Choosing moments to bound the energy of an acyclic C₈H₁₀ cation in the Hubbard model

The neutral parent is C₈H₁₀, with the SMILES [CH2]C(=C)C=CC([CH2])=C. Its eight carbons, numbered in that order, have one π orbital each, and the seven bonds are 1–2–3, 4–5–6–7, 2–4 and 6–8. The Hamiltonian is H = −t Σ hᵢⱼ + U Σ nᵢ↑nᵢ↓, where hᵢⱼ = Σσ (c†ᵢσ cⱼσ + h.c.) hops along a bond. Here t = 1 and U = 1.5, so energies are in units of t.

E₀ is the lowest energy of this finite lattice model with seven π electrons. Which of 10 families of constraints raise a lower bound on it most cheaply?

Bounds are rounded outwards (lower ones down, upper ones up), and in the table of candidates, shares between 1.5% and 2% are rounded down. Unless stated otherwise, gaps and percentages come from the printed numbers.

The Hückel levels are ±2, ±1.618, ±0.618 and 0 (twice), so seven free electrons leave an open shell, with one in the two orbitals at 0, at a total of −8.47. With the interaction, the best determinant found gives E₀ ≤ −6.298, and a Lanczos vector of spin 1/2 over 3920 determinants gives E₀ ≤ −6.587. Their difference, 0.289, serves as the correlation energy.

A ground state chosen with total Sᶻ = ½ makes the matrix ⟨A†B⟩ positive semidefinite for A, B in any list of operators, and has ⟨A†(Σnᵢ − 7)⟩ = ⟨A†(Sᶻ − ½)⟩ = 0, so the least ⟨H⟩ under these conditions is a lower bound. The first list has 1, cᵢσ, nᵢ, nᵢ↑nᵢ↓, cᵢ↑cᵢ↓, the spins Sᵢ and their adjoints. Averaging over the eight permutations of the atoms that preserve H leaves 127 unknown moments, and the bound is −8.473, which up to rounding is no better than dropping the interaction. No state has the optimal moments found. They make atom 2 empty, single and double with probabilities p₀ = 0.000, p₁ = 1.000 and p₂ = 0.000, for which Cauchy–Schwarz limits √(⟨h₁₂⟩² + ⟨h₂₃⟩² + ⟨h₂₄⟩²) to √(8p₁)(√p₀ + √p₂) = 0.00, yet they have √(1.294² + 1.294² + 0.800²) = 2.00.

At atom 2 the equations of motion are
  [c₂↑, H] = −c₁↑ − c₃↑ − c₄↑ + 1.5n₂↓c₂↑,
  [n₂↓c₂↑, H] = 1.5n₂↓c₂↑ − (n₂↓c₁↑ − S⁻₂c₁↓ + c†₁↓c₂↑c₂↓) − (n₂↓c₃↑ − S⁻₂c₃↓ + c†₃↓c₂↑c₂↓) − (n₂↓c₄↑ − S⁻₂c₄↓ + c†₄↓c₂↑c₂↓).
They suggest some of these 10 candidates, each taken together with adjoints, spin-rotated images and i ↔ j:
- Hubbard operators: nᵢ↓cᵢ↑ on the 8 atoms
- bond hops: c†ᵢσ cⱼσ′ on the 7 bonds
- spin-dressed electrons: Sᶻᵢcⱼ↑ + S⁻ᵢcⱼ↓ on the 7 bonds
- charge-dressed electrons: nᵢcⱼ↑ on the 7 bonds
- pair-dressed holes: c†ⱼ↓cᵢ↑cᵢ↓ on the 7 bonds
- spin twists: Sᵢ×Sⱼ on the 7 bonds
- spin-dressed Hubbard operators: Sᶻᵢ(nⱼ↓ − ½)cⱼ↑ + S⁻ᵢ(nⱼ↑ − ½)cⱼ↓ on the 7 bonds
- distant pair dressings: c†ₖ↓cᵢ↑cᵢ↓ on the 8 pairs i, k two bonds apart
- distant pairs: cᵢσ cₖσ′ on the 8 pairs i, k two bonds apart
- two-site density matrices: ρ ⪰ 0 on the 7 bonds

Each round tries every candidate left. The table gives the share of the remaining gap that it closes, and in brackets the moments that it adds. Of those that close at least 2% and a third of the round's largest share, the best per added moment is kept. A row ends when its family is kept. We stop after six rounds. Figures for sets whose bounds aren't printed use unrounded values.

candidate | round 1 | round 2 | round 3 | round 4 | round 5 | round 6
Hubbard operators | 80% (52) | 70% (36)
bond hops | 69% (162) | 49% (152) | 8% (152) | 3% (129) | 0.4% (129) | 0.2% (118)
spin-dressed electrons | 0% (113) | 44% (97) | 42% (141)
charge-dressed electrons | 42% (106) | 20% (90) | 11% (134) | 9% (191) | 7% (249) | 13% (296)
pair-dressed holes | 54% (95) | 26% (85) | 17% (129) | 21% (191) | 13% (244)
spin twists | 0% (28) | 1.9% (28) | 2% (28) | 0.3% (25) | 0% (22) | 0% (22)
spin-dressed Hubbard operators | 0% (126) | 19% (110) | 17% (141) | 26% (181)
distant pair dressings | 1% (103) | 0.4% (103) | 9% (139) | 13% (218) | 12% (271) | 16% (313)
distant pairs | 0% (73) | 0% (73) | 4% (63) | 1% (63) | 0.2% (63) | 0.1% (52)
two-site density matrices | 42% (16)

round | added | moments | largest block | seconds for the kept set | E₀ ≥ | gap/correlation energy
1 | two-site density matrices | 143 | 9 | 0.2 | −7.677 | 377%
2 | Hubbard operators | 179 | 9 | 0.2 | −6.919 | 115%
3 | spin-dressed electrons | 320 | 11 | 0.3 | −6.779 | 66%
4 | spin-dressed Hubbard operators | 501 | 16 | 1.0 | −6.729 | 49%
5 | pair-dressed holes | 745 | 21 | 1.1 | −6.711 | 43%
6 | distant pair dressings | 1058 | 26 | 2.1 | −6.691 | 36%

The spin-dressed electrons work together with the two-site density matrices: they raise the bound by under 0.001 in round 1, but by 0.476 in round 2. Once the Hubbard operators are in, the gain from bond hops falls from 0.536 to 0.028. Leaving one family out of the final set multiplies its gap by 1.08 (two-site density matrices), 3.2 (Hubbard operators), 2.2 (spin-dressed electrons), 1.21 (spin-dressed Hubbard operators), 1.21 (pair-dressed holes) and 1.19 (distant pair dressings).

Here are some uncertified moments of the optima found, beside the symmetry-averaged trial state's. Spin correlations are left out where the energy needn't fix them yet.

moment | round 1 | round 2 | round 6 | trial state
⟨n₁⟩ | 0.792 | 0.857 | 0.809 | 0.792
⟨n₂⟩ | 0.950 | 0.889 | 0.930 | 0.942
⟨n₄⟩ | 0.965 | 0.898 | 0.952 | 0.975
⟨n₁↑n₁↓⟩ | 0.025 | 0.044 | 0.065 | 0.077
⟨n₂↑n₂↓⟩ | 0.084 | 0.161 | 0.177 | 0.183
⟨n₄↑n₄↓⟩ | 0.072 | 0.118 | 0.161 | 0.176
⟨h₁₂⟩ | 1.165 | 1.195 | 1.206 | 1.232
⟨h₂₄⟩ | 1.110 | 0.905 | 0.874 | 0.799
⟨h₄₅⟩ | 1.417 | 1.429 | 1.524 | 1.599
⟨S₁·S₂⟩ | – | – | −0.197 | −0.202
⟨S₂·S₄⟩ | – | – | −0.106 | −0.079
⟨S₄·S₅⟩ | – | – | −0.328 | −0.352

With the multipliers checked in interval arithmetic, the families kept give −6.691 ≤ E₀ ≤ −6.587. For other values of U, here is the bracket with the first list and Hubbard operators, and the share of it that one more family closes.

U | 1 | 2 | 4 | 8 | 16
E₀ ≤ | −7.136 | −6.110 | −4.799 | −3.648 | −2.869
E₀ ≥ | −7.338 | −6.651 | −5.793 | −4.983 | −4.407
bond hops | 5% | 13% | 15% | 12% | 6%
spin-dressed electrons | 39% | 47% | 51% | 56% | 59%
charge-dressed electrons | 14% | 15% | 18% | 30% | 45%
pair-dressed holes | 14% | 11% | 9% | 8% | 5%
spin twists | 0% | 0% | 0% | 0% | 0%
spin-dressed Hubbard operators | 4% | 10% | 14% | 24% | 37%
distant pair dressings | 16% | 10% | 6% | 4% | 2%
distant pairs | 0% | 0% | 0% | 0% | 0%
two-site density matrices | 9% | 12% | 20% | 42% | 67%